The mixture A₁₀B₅ in a one-dimensional trap, with Gaussian forces

Ten bosons A of mass 4 and five bosons B of mass 3 move in ℝ, each with p²/2m + ½mx² (ħ = ω = 1). A pair at distance r has V = −0.4 exp(−r²) for AA, V = 0.8 exp(−r²) for AB and V = −0.4 exp(−r²) for BB. E is the ground-state energy.

Bounds, including those on the pairs' levels, are rounded outwards (lower ones down, upper ones up). The gap and its percentage come from the printed numbers.

The total mass is 40 + 15 = 55. Post's identity makes H − 1/2 a sum of pair terms ½wp² + ½kr² + V, with k = mm′/55 and w = (m + m′)²/(55mm′). Bazley's projection certifies their levels.
pair | number | k | w | √(wk) | first order | level ≥
AA | 45 | 16/55 | 4/55 | 0.14545 | 0.0727 − 0.3266 | −0.2686
AB | 50 | 12/55 | 49/660 | 0.12727 | 0.0636 + 0.6358 | 0.4453
BB | 10 | 9/55 | 4/55 | 0.10909 | 0.0545 − 0.3098 | −0.2785
So E ≥ 0.5 − 45 × 0.2686 + 50 × 0.4453 − 10 × 0.2785 = 7.8930.

The internal kinetic energy of A₁₀ and B₅ can be reshared, since any normalized mix of pᵢ − P/N, pⱼ − P′/N′ and two species' relative momentum is conjugate to r, with P and P′ their total momenta. A share s from N bosons of total mass M gives like pairs w = 4s/M, and n unlike pairs √w = Σ√(s(N − 1)²/Mn) + √((M + M′)²/55MM′n). A gives 0.73 (was 8/11) to AA and 0.27 (was 3/11) to AB; B gives 0.66 (was 8/11) to AB and 0.34 (was 3/11) to BB (0.26 s to optimize).
pair | w, rounded down | √(wk) | first order | level ≥
AA | 0.73 × 1/10 ≥ 0.073000 | 0.1457 | 0.0729 − 0.3265 | −0.2684
AB | [√(0.27 × 81/2000) + √(0.66 × 8/375) + √(11/6000)]² ≥ 0.070781 | 0.12427 | 0.0621 + 0.6386 | 0.4428
BB | 0.34 × 4/15 ≥ 0.090666 | 0.1218 | 0.0609 − 0.3029 | −0.2657
Now E ≥ 0.5 − 45 × 0.2684 + 50 × 0.4428 − 10 × 0.2657 = 7.9050.

From above take exp(−½Σar²), with a = 0.56 for AA, 0.0086 for AB and 0.54 for BB. A pair has ⟨r²⟩ = (1/2)R and ⟨exp(−r²)⟩ = (1 + R)^(−1/2), where R is its resistance in a network of conductances a. Modes within A have stiffness 10 × 0.56 + 5 × 0.0086 = 5.643 and within B have stiffness 10 × 0.0086 + 5 × 0.54 = 2.786. Energies are rounded up.
pair | R | (1/4)a(1/m + 1/m′) | (1/4)kR | ⟨V⟩ | all such pairs
AA | 2/5.643 ≈ 0.3544 | 0.0700 | 0.0258 | −0.3437 | −11.1555
AB | (9/10)/5.643 + (4/5)/2.786 + 1/0.4300 ≈ 2.77222 | 0.0013 | 0.1513 | 0.4119 | 28.2250
BB | 2/2.786 ≈ 0.7179 | 0.0900 | 0.0294 | −0.3051 | −1.8570
With the centre of mass, E ≤ 15.7125.

So 7.9050 ≤ E ≤ 15.7125. The gap 7.8075 is 20% of the trial state's Σ|⟨V⟩| = 39.1, and resharing gained little. Gaussians of the unrounded widths overshoot the reshared levels by totals of 0.0897 for AA, 6.3392 for AB and 0.2157 for BB, leaving 1.1629 for the trial state's extra kinetic energy and rounding. Repulsion wins, as E is above the free 7.5.

Changing only AB gives:
V for AB | A's share to AB | Post | reshared | upper
−0.8 exp(−r²) | 0.44 | −45.792 | −45.634 | −45.604
0.4 exp(−r²) | 0.11 | 2.073 | 2.504 | 4.291
1.6 exp(−r²) | 0.37 | 12.818 | 12.864 | 33.840